Ising network of six spins with a staggered mode

With Pauli matrices X, Y, Z, and no cut-off on the quanta, whose energy is the unit,
H = h + a†a + gV(a + a†), g = 0.2,
h = X₁ + X₂ + X₃ + X₄ + X₅ + X₆ − 0.25(Z₁Z₂ + Z₁Z₃ + Z₁Z₄ + Z₂Z₃ + Z₂Z₄ + Z₂Z₅ + Z₂Z₆ + Z₃Z₄ + Z₄Z₅ + Z₄Z₆ + Z₅Z₆),
V = Z₁ − Z₂ − Z₃ − Z₄ + Z₅ + Z₆.
Enclose the lowest energy E.

Bounds are rounded outwards (lower ones down, upper ones up). Gaps come from the printed numbers.

h has the lowest level −6.2393. With |A|² = A†A, dropping |a + gV|² leaves h − 0.04V² ≥ −6.453, where
V² = 6 − 2(Z₁Z₂ + Z₁Z₃ + Z₁Z₄ − Z₁Z₅ − Z₁Z₆ − Z₂Z₃ − Z₂Z₄ + Z₂Z₅ + Z₂Z₆ − Z₃Z₄ + Z₃Z₅ + Z₃Z₆ + Z₄Z₅ + Z₄Z₆ − Z₅Z₆).
The bound ignores the commutators
C = [h, V] = −2i(Y₁ − Y₂ − Y₃ − Y₄ + Y₅ + Y₆),
D = [V, C] = −4(X₁ + X₂ + X₃ + X₄ + X₅ + X₆),
C†C = 24 − 8(Y₁Y₂ + Y₁Y₃ + Y₁Y₄ − Y₁Y₅ − Y₁Y₆ − Y₂Y₃ − Y₂Y₄ + Y₂Y₅ + Y₂Y₆ − Y₃Y₄ + Y₃Y₅ + Y₃Y₆ + Y₄Y₅ + Y₄Y₆ − Y₅Y₆).

Eigenstates have ⟨[H, Va]⟩ = ⟨(C − V)a − gV²⟩ = 0. Adding cg times this and its adjoint turns the square into |a + g(1 − c)V − gcC|², and leaves h − g²[(1 + c²)V² − c(1 − c)D + c²C†C]. Its lowest level, a lower bound on E for any c, is at least −6.382 at c = 0.1, −6.362 at 0.15, −6.353 at 0.2, −6.354 at 0.25 and −6.366 at 0.3 (near the best of eleven values tried, 30 ms in all). For c = 0.2 the operator is
h − 0.0416V² + 0.0064D − 0.0016C†C = −0.288 + 0.9744(X₁ + X₂ + X₃ + X₄ + X₅ + X₆) + 0.0128(Y₁Y₂ + Y₁Y₃ + Y₁Y₄ − Y₁Y₅ − Y₁Y₆ − Y₂Y₃ − Y₂Y₄ + Y₂Y₅ + Y₂Y₆ − Y₃Y₄ + Y₃Y₅ + Y₃Y₆ + Y₄Y₅ + Y₄Y₆ − Y₅Y₆) − 0.1668(Z₁Z₂ + Z₁Z₃ + Z₁Z₄ + Z₂Z₅ + Z₂Z₆ + Z₄Z₅ + Z₄Z₆) − 0.0832(Z₁Z₅ + Z₁Z₆ − Z₃Z₅ − Z₃Z₆) − 0.3332(Z₂Z₃ + Z₂Z₄ + Z₃Z₄ + Z₅Z₆).

The adiabatic bound works with the coordinate q = (a + a†)/2 instead. The zero-point energy of an oscillator of frequency κ gives a†a ≥ (1 − κ²)q² − (1 − κ)/2, and what is left can be minimized at each q. The lowest level of h + 0.4qV is concave in q, so it lies above its chords, and its slope is at most 2.4 in size. At q = 0, ±0.2, …, ±1.4 it is at least −6.24, −6.253, −6.294, −6.363, −6.458, −6.58, −6.727, −6.901. With κ = 0.65 the worst piece is −6.24 − 0.065q + 0.5775q² − 0.175, at q ≈ 0.056, so E ≥ −6.417. A finer and wider grid gives −6.340 at κ = 0.8, and a coherent state at q = 0 gives E ≤ −6.239.

Ritz gives −6.2985 with 1 quantum, −6.30462 with 2 and −6.3053880 with 4. From below, E ≥ x if every 64×64 pivot Fₙ = h + n − x − (n + 1)g²VFₙ₊₁⁻¹V is positive, where a completed square shows Fₙ ≥ n/2 for large n. With that and Ritz at 17 quanta, E is in [−6.3053953, −6.3053952] (0.1 s). Relative to the shift from h's level (≈ 0.0661) the gaps are 223% (square), 72% (commutator) and 52% (adiabatic).

uncertified means | h | V² | D | C†C
lowest level at c = 0 | −6.22 | 5.90 | 22.91 | 22.80
at c = 0.2 | −6.22 | 5.73 | 22.85 | 23.36
Ritz state, with ⟨a†a⟩ ≈ 0.029 | −6.18 | 5.38 | 22.60 | 26.56

As g varies, with the lower bounds on the left:
g | square | commutator (c) | adiabatic (κ) | E | coherent state
0.05 | −6.252 | −6.246 (0.2) | −6.247 (0.985) | [−6.243, −6.242] | −6.239
0.1 | −6.289 | −6.265 (0.2) | −6.265 (0.95) | [−6.255, −6.254] | −6.239
0.15 | −6.355 | −6.300 (0.2) | −6.293 (0.9) | [−6.275, −6.274] | −6.239
0.2 | −6.453 | −6.353 (0.2) | −6.340 (0.8) | [−6.306, −6.305] | −6.239
0.3 | −6.800 | −6.554 (0.25) | −6.498 (0.5) | [−6.424, −6.423] | −6.239
0.4 | −7.614 | −7.288 (0.2) | −7.345 (0.05) | [−6.992, −6.991] | −6.859